The dipole moment μ_z of hydrogen selenide from energy bounds alone

Hydrogen selenide, H₂Se, lies in the yz plane, with z pointing from Se along the bisector of its two equal bonds. It has Se–H = 1.48 Å and ∠HSeH = 91°. Ĥ is the Coulomb Hamiltonian of 8 electrons (28 more are frozen) in 6 orbitals: 8a₁² 4b₂² 9a₁² 4b₁² of Hartree–Fock (RHF) in cc-pVDZ, and the 2 virtual combinations closest to the STO-3G space. Its rounded integrals define a finite-basis problem, not the continuum one. Energies are in mEh, with totals counted from E(RHF) = −2400.971 Eh. The Fock levels are 8a₁ −925 (77% on Se), 4b₂ −547 (53% on H), 9a₁ −474 (76% on Se), 4b₁ −356 (100% on Se), 5b₂ 288 (52% on Se) and 10a₁ 380 (54% on H). Percentages are uncertified weights of orbitals on sets of like atoms and, below, of vectors in excitations i → a of the RHF determinant (only the largest are listed).

ψ is the lowest of 37 ¹A₁ states (in C₂v), and A is the dipole moment μ_z, Σqz over all charges q, about the centre of nuclear charge (in D). Operators are projected on these states. Enclose ⟨A⟩ in ψ from the concavity of the lowest energy of Ĥ + λA, using a sharp floor under the second level and these trial states, found anew at each λ in fixed orbitals: Ritz vectors in the Hartree–Fock determinant's Krylov spaces. Bounds are rounded outwards. Widths are taken from the printed bounds; other table entries, intermediate steps and diagnostics use unrounded values.

As exceptions, the worked example's bounds on ⟨A⟩, its δ, each λ* and ratios quoted in the text come from the printed numbers. The Ritz bound U is rounded up, and Temple's L down.

Shell by shell, RHF gives 7.733 (frozen electrons) − 2×1.219 (8a₁) − 2×2.563 (4b₂) + 2×0.236 (9a₁) + 2×0.146 (4b₁) ≈ 0.93. A's spectrum lies between A₋ = −16.5 and A₊ = 11. With ψ as a trial state, the lowest ¹A₁ level of Ĥ + λ(A − 0.9) obeys E₀(λ) ≤ E₀(0) + λ(⟨A⟩ − 0.9). So ⟨A⟩ is enclosed by a Ritz bound U ≥ E₀(0) and Temple's L = E − σ²/(β − E) ≤ E₀(±λ), where E and σ are a trial state's mean energy and spread. β is the second level (at λ = 0, 50% 9a₁ → 10a₁) rounded down, and is proved by an untimed Cholesky factorization after lifting the lowest state. λ is in mEh per D.

Krylov 4 (4 functions) has U = −34.619. At λ = 2, L = −34.8813 − 9.3927²/(476 + 34.8813) ≈ −35.054, so ⟨A⟩ ≥ 0.9 + (−35.054 + 34.619)/2 ≈ 0.68. At λ = −2, L = −34.5968 − 7.7992²/(481 + 34.5968) ≈ −34.715, so ⟨A⟩ ≤ 0.9 + (−34.619 + 34.715)/2 ≈ 0.95.
λ | E | σ | β | L | ⟨A⟩
−10 | −36.840 | 9.05 | 489 | −36.996 | ≤ 1.14
−5 | −35.003 | 7.51 | 485 | −35.112 | ≤ 1.00
−2 | −34.597 | 7.80 | 481 | −34.715 | ≤ 0.95
−1 | −34.579 | 8.09 | 480 | −34.706 | ≤ 0.99
−0.5 | −34.592 | 8.27 | 479 | −34.725 | ≤ 1.12
0 | −34.620 | 8.46 | 479 | −34.760 | –
0.5 | −34.663 | 8.67 | 478 | −34.810 | ≥ 0.51
1 | −34.721 | 8.90 | 477 | −34.876 | ≥ 0.64
2 | −34.881 | 9.39 | 476 | −35.054 | ≥ 0.68
5 | −35.727 | 11.1 | 471 | −35.971 | ≥ 0.62
10 | −38.372 | 14.2 | 461 | −38.776 | ≥ 0.48

Summed over excited states, the uncertified curvature −E₀″(0) is χ = 2×4.26²/640 (50% 4b₂ → 5b₂) + 2×1.08²/694 (73% 4b₁² → 5b₂²) + … ≈ 0.0609. If the uncertainty δ = U − L(0) = 0.141 and χ stayed constant, ±λ would give a width of 2δ/λ + χλ, which is least, 0.26, at λ* = √(0.282/0.0609) ≈ 2.2. Of the actual 0.27, rounding aside, about 46% comes from curvature, 28% from the errors of L and the rest from the error of U. Upper bounds E cannot replace L: doing so at λ = ±0.1 would claim [0.8261, 0.8321], and miss the true 0.8221.

For each trial space, trying round λ in a range set by λ*, the excitation gap and A's spread, and with the width in units of 0.110, the distance from RHF's 0.932 to the uncertified true 0.822:
trial | dimension | ms each | δ | λ* | best λ tried | lower | upper | width
RHF | 1 | <0.1 | 86 | 53 | 20, −50 | −5 | 6 | 100
Krylov 2 | 2 | <0.1 | 8.1 | 16 | ±20 | −0.4 | 2.0 | 22
Krylov 4 | 4 | 0.1 | 0.14 | 2.2 | ±2 | 0.68 | 0.95 | 2.5
Krylov 6 | 6 | 0.2 | 0.0062 | 0.45 | ±0.5 | 0.794 | 0.850 | 0.51
Krylov 8 | 8 | 0.2 | 0.00015 | 0.070 | ±0.05 | 0.8175 | 0.8267 | 0.084

From Krylov 4 to Krylov 8, δ shrinks 930-fold and the width 29-fold. The RHF value, 0.93223, is first excluded by Krylov 6, and Krylov 8 proves that correlation in this space lowers ⟨A⟩ by 0.1055 to 0.1148 D. ⟨A⟩ is positive, as Krylov 4 is the first to prove. Of the uncertified shift, −0.110, changes of occupation (chiefly 8a₁ −0.006, 4b₂ −0.031, 9a₁ −0.024, 5b₂ +0.034 and 10a₁ +0.027) supply −0.066. The other −0.044 is off-diagonal, A_pq times the density matrix, with its largest terms from 9a₁–10a₁ (2×2.32×(−0.0202) ≈ −0.094) and 8a₁–9a₁ (2×3.03×0.00787 ≈ 0.048).

Varying Se–H, with new orbitals but λ kept near its best value above, Krylov 8 gives:
Se–H | RHF value | β − U | δ | λ | lower | upper
1.30 Å | 1.07 | 634 | 4.9×10⁻⁵ | ±0.05 | 1.0159 | 1.0203
1.48 Å | 0.93 | 514 | 0.00015 | ±0.05 | 0.8175 | 0.8267
1.70 Å | 0.73 | 393 | 0.00075 | ±0.1 | 0.517 | 0.541
2.00 Å | 0.45 | 272 | 0.0034 | ±0.2 | 0.070 | 0.127
2.40 Å | 0.15 | 165 | 0.059 | ±0.5 | −0.53 | −0.23

So ⟨A⟩ falls at each step from 1.30 Å to 2.40 Å, and it has opposite signs at 2.00 Å and 2.40 Å.